A Delsarte–Yudin test of 3 mutually unbiased bases in dimension 13 as a ground state of 1/(r² + 2) on ℂP¹²

N = 39 pure states of a system with 13 levels act as classical particles. Unit vectors x and y have the distance r = √(1 − |⟨x,y⟩|²). The energy E sums 1/(r² + 2) over all 741 pairs, and E₀ is its minimum. The candidate is 3 of the 14 mutually unbiased bases that are known to exist here.

Bounds are rounded outwards (lower ones down, upper ones up). Unlike other decimals, differences from a bound (also as percentages) use its printed value.

A vector is orthogonal to the 12 others of its basis, and has squared overlap 1/13 with the 26 in other bases.

With t = |⟨x,y⟩|², a pair has f(t) = 1/(3 − t). The zonal polynomials of ℂP¹² are P₁ = (13t − 1)/12, P₂ = (105t² − 28t + 1)/78, P₃ = (680t³ − 360t² + 45t − 1)/364, … Decimals are calculated from unrounded values, and then rounded.
t | partners n | f | P₁ | P₂ | P₃
0 | 12 | 1/3 | −1/12 | 1/78 | −1/364
1/13 | 26 | 13/38 | 0 | −15/2197 | 352/199927
So E/N = ½ Σ n f = 245/38. The candidate's structure factors S_k = 1 + Σ n P_k are S₁ = 0, S₂ = 165/169, S₃ = 15576/15379, so it's a 1-design. Any configuration's S_k are sums of squares, and for h = Σ c_k P_k,
2E/N = 39c₀ − h(1) + Σ n (f − h) + Σ_(k≥1) c_k S_k.
A bound needs h ≤ f and c₁, c₂, … ≥ 0.

Interpolating f at its own 0, 1/13, 1/13 gives Newton coefficients 1/3, 13/114, 169/4332, and h = 865/2527 + (607/5415) P₁ + (2197/75810) P₂. It proves E₀/N ≥ 6.43322, and misses the candidate by (c₂S₂)/2 ≈ 0.0141.

With S₁ = 0 the 38 partners have the mean t = 1/19, so Jensen's inequality suggests a tangent there. At t = 1/19, f = 19/56 and f′ = 361/3136, so the tangent is h = 6973/20384 + (1083/10192) P₁. The slack f − h = (361/3136)(t − 1/19)²/(3 − t) is nonnegative on [0, 1). Hence E₀/N ≥ (39c₀ − h(1))/2 = (39 × 6973/20384 − 703/1568)/2, and
6.446428 ≤ E₀/N ≤ 6.447369.

These bounds differ by 0.000941, which is 1.7% of the 0.0567 saved over random positions. Of the slack, 67.9% comes from t = 0 and 32.1% from t = 1/13. The candidate is not a ground state: numerical descent reaches a verified E/N ≤ 6.446432, which is below the candidate's E/N by 0.000936, or 99% of the gap. So 6.446428 ≤ E₀/N ≤ 6.446432.